Boundary terms in a cluster bound for the Hubbard model on the square lattice of staggered dimers at n = 7/8

Spin-½ electrons move on an infinite two-dimensional lattice with sites A and B in each cell. Each cell's bonds, with the far end's cell offset in brackets, are of three types:
  α (dimers): A–B, with t = 1
  β (between dimers): B–A(1,0), B–A(0,1), with t = 0.3
  γ (between dimers): B–A(1,1), with t = 0.3
Each site has four bonds.

  H = −Σ_bonds t T_ij + Σ_sites U d_i,

with T_ij = Σ_σ (c†_iσ c_jσ + h.c.), n_i = n_i↑ + n_i↓ and d_i = n_i↑ n_i↓. Here U = 16. There are n = 7/8 electrons per site, or 7/4 per cell, and e is the ground-state energy per site.

Take the cluster A00 B00 A01 B01 A10 A11, with sites numbered 1 to 6 in that order. Sites are named by position, so B10 is site B of cell (1,0). Which equalities between the means of equivalent operators raise its lower bound on e most, starting from equal weights?

Bounds are rounded outwards (lower ones down, upper ones up). Gaps and percentages come from the printed numbers.

Averaging a ground state over the lattice's symmetries keeps its energy and gives equivalent terms equal means. All sites are equivalent. So if a cluster operator h has the same total coefficient, for each type of term, as one cell of H − μ Σ n_i, then 2e − 1.75μ = ⟨h⟩, which is at least the lowest level λ of h over all sectors of particle number and Sᶻ. Each bound has its own best μ, and a cluster's means refer to a mixture of the lowest states of h with the right density. The cluster has the bonds α 12 34, β 23 25 46, γ 26. Equal weights give
  h = −0.5(T_12 + T_34) − 0.2(T_23 + T_25 + T_46) − 0.3 T_26 + (16/3)(d_1 + d_2 + d_3 + d_4 + d_5 + d_6) − μ[(1/3)(n_1 + n_2 + n_3 + n_4 + n_5 + n_6)],
and e ≥ −0.3992 at μ ≈ 1.55. The largest sector has 400 states. Some of the means that should agree are (uncertified)
  T_12 0.798, T_34 0.717;
  T_23 0.240, T_25 0.282, T_46 0.169;
  n_1 0.800, n_2 0.707, n_3 0.957, n_4 0.961, n_5 0.964, n_6 0.862.

Upper bounds come from trial states. Uncorrelated sites, filled at random so as to minimize just the on-site terms, have energy 0. A Hartree–Fock state in a tripled cell (local spins up to 0.50, a net spin of 0.14 per site, densities that differ by up to 0.34 on equivalent sites) gives e ≤ −0.2068. Separate strips holding 7/8 of the bonds, in matrix-product states of bond dimension 120, give e ≤ −0.2718. A gap is the distance from a lower bound to −0.2718, relative to the energy 0.2718 gained over the uncorrelated sites.

If operators F and G are equivalent in the lattice, a multiple of F − G may be added to h, and the best one forces ⟨F⟩ = ⟨G⟩. We write S_i for the spin at i, Y_ij = Σ_σ (c†_iσ c_jσ + h.c.)(n_i,−σ − n_j,−σ)² and S_ij = ½ c†_i σ c_j + h.c. (σ being the Pauli matrices). For the five types of operator whose means disagree most, among simple ones on up to three orbitals, imposing just the most violated relation gives
  n_3 n_4 − n_1 n_2, with mean 0.396: e ≥ −0.3919;
  S_1·S_2 − S_3·S_4, with mean 0.383: e ≥ −0.3928;
  Y_34 − Y_12, with mean 0.327: e ≥ −0.3938;
  T_24 − T_13, with mean 0.310: e ≥ −0.3960;
  n_3 n_4 n_6 − n_1 n_2 n_3, with mean 0.306: e ≥ −0.3935.
Each step below makes such trials and keeps the best, reoptimizing all coefficients. An arrow is a translation, and ~ another symmetry.
step | F | G | their sites | ⟨F⟩, ⟨G⟩ before | both after | lower bound | its rise as a share of the starting gap
1 | n_3 n_4 | n_1 n_2 | A01 B01 → A00 B00 | 0.888, 0.492 | 0.665 | −0.3919 | 5.7%
2 | n_5 n_6 | n_2 n_4 | A10 A11 ~ B00 B01 | 0.878, 0.651 | 0.732 | −0.3874 | 3.5%
3 | T_36 | T_13 | A01 A11 ~ A00 A01 | 0.359, −0.226 | 0.032 | −0.3830 | 3.5%
4 | n_5 T_36 | n_3 T_56 | A10 A01 A11 ~ A01 A10 A11 | 0.032, −0.184 | 0.026 | −0.3829 | 0.1%
5 | n_1 n_5 | n_3 n_6 | A00 A10 → A01 A11 | 0.867, 0.645 | 0.755 | −0.3763 | 5.2%
6 | n_4 T_25 | n_5 T_46 | B01 B00 A10 ~ A10 B01 A11 | 0.372, 0.241 | 0.313 | −0.3745 | 1.4%
7 | S_5·S_36 | S_3·S_56 | A10 A01 A11 ~ A01 A10 A11 | 0.066, −0.035 | −0.006 | −0.3722 | 1.8%
8 | n_3 T_25 | n_5 T_23 | A01 B00 A10 ~ A10 B00 A01 | 0.309, 0.224 | 0.275 | −0.3712 | 0.8%
9 | n_2 T_15 | n_4 T_36 | B00 A00 A10 → B01 A01 A11 | 0.085, −0.022 | 0.00003 | −0.3707 | 0.4%

At step 2 the largest mismatch, 0.279 between S_3·S_6 and S_1·S_5, would have gained 0.0005, against 0.0045 for the one kept. Steps 1, 2, 3, 4, 5, 6, 7, 8 and 9 bring in operators that h did not contain. Rounded to three decimals, the final certificate, at μ = 1.304, adds to h
  0.141(n_3 n_4 − n_1 n_2) + 0.196(n_5 n_6 − n_2 n_4) + 0.004(T_36 − T_13) + 0.02(n_5 T_36 − n_3 T_56) + 0.184(n_1 n_5 − n_3 n_6) + 0.039(n_4 T_25 − n_5 T_46) + 0.056(S_5·S_36 − S_3·S_56) + 0.051(n_3 T_25 − n_5 T_23) + 0.018(n_2 T_15 − n_4 T_36).
With 0, 1, 2, … electrons the lowest levels are about 0.00, −1.16, −2.16, −2.72, −2.990, −3.024, −3.023, 1.20, 5.62, 10.48, 15.67, 21.12, 26.78. The proved minimum gives e ≥ [−3.0237 + 1.304 × 1.75]/2 ≥ −0.3709. A separate certificate, not shown, has less rounded coefficients, and its own minimum over all particle numbers gives −0.3707.

Optimizing the weights of H's terms imposes 13 relations and gives −0.3432. Whole families, with P_ij = c†_i↑ c†_i↓ c_j↓ c_j↑ + h.c., X_ij = Σ_σ (c†_iσ c_jσ + h.c.) n_i,−σ and R_kij = c†_k↑ c†_k↓ (c_i↓ c_j↑ + c_j↓ c_i↑) + h.c., add to that:
family | more relations | lower bound | share of that gap closed
+ X_ij | 20 | −0.3310 | 17%
+ S_k·S_ij | 27 | −0.3350 | 11%
+ n_i d_j | 20 | −0.3352 | 11%
+ n_k S_i·S_j | 27 | −0.3380 | 7.3%
+ R_kij | 27 | −0.3386 | 6.4%
+ n_k T_ij | 27 | −0.3393 | 5.5%
+ d_k T_ij | 27 | −0.3402 | 4.2%
+ S_i·S_j | 7 | −0.3405 | 3.8%
+ T_ij | 4 | −0.3408 | 3.4%
+ d_k S_i·S_j | 27 | −0.3410 | 3.1%
+ n_i n_j | 7 | −0.3416 | 2.2%
+ n_k n_i n_j | 8 | −0.3416 | 2.2%
+ P_ij | 7 | −0.3424 | 1.1%
+ Y_ij | 7 | −0.3424 | 1.1%
+ d_i d_j | 7 | −0.3431 | 0.1%
+ the families on up to two orbitals together | 79 | −0.3223 | 29%
The first eight families' largest mismatches at the optimized weights are X_51 0.067 against X_65 −0.014; S_6·S_34 0.040 against S_5·S_12 −0.127; n_6 d_2 0.005 against n_2 d_6 0.002; n_4 S_3·S_6 0.059 against n_2 S_1·S_5 −0.093; R_125 0.039 against R_346 0.008; n_2 T_15 0.277 against n_4 T_36 −0.077; d_5 T_24 0.003 against d_4 T_56 −0.002; S_3·S_6 0.071 against S_1·S_5 −0.153.
The last row took 79 s from a warm start, and the nine chosen relations reach 37% of its gain over their starting point.

The gap 0.0505 of the best bound splits among the terms of H by the difference of their uncertified means:
term | coefficient per site | mean in the bound | in the best trial state | part of the gap
d_i | 16 | 0.00658 | 0.00569 | −0.0142
T_ij on α bonds | −0.5 | 0.59265 | 0.57837 | 0.0071
T_ij on β bonds | −0.3 | 0.26412 | 0.17055 | 0.0281
T_ij on γ bonds | −0.15 | 0.34743 | 0.15091 | 0.0295

Result: −0.3223 ≤ e ≤ −0.2718, a gap of 19%. The lower bound comes from adding the families on up to two orbitals together, by a separate certificate that is not shown. The best mean-field energy found, −0.2068, is too high by 0.0650 to 0.1155.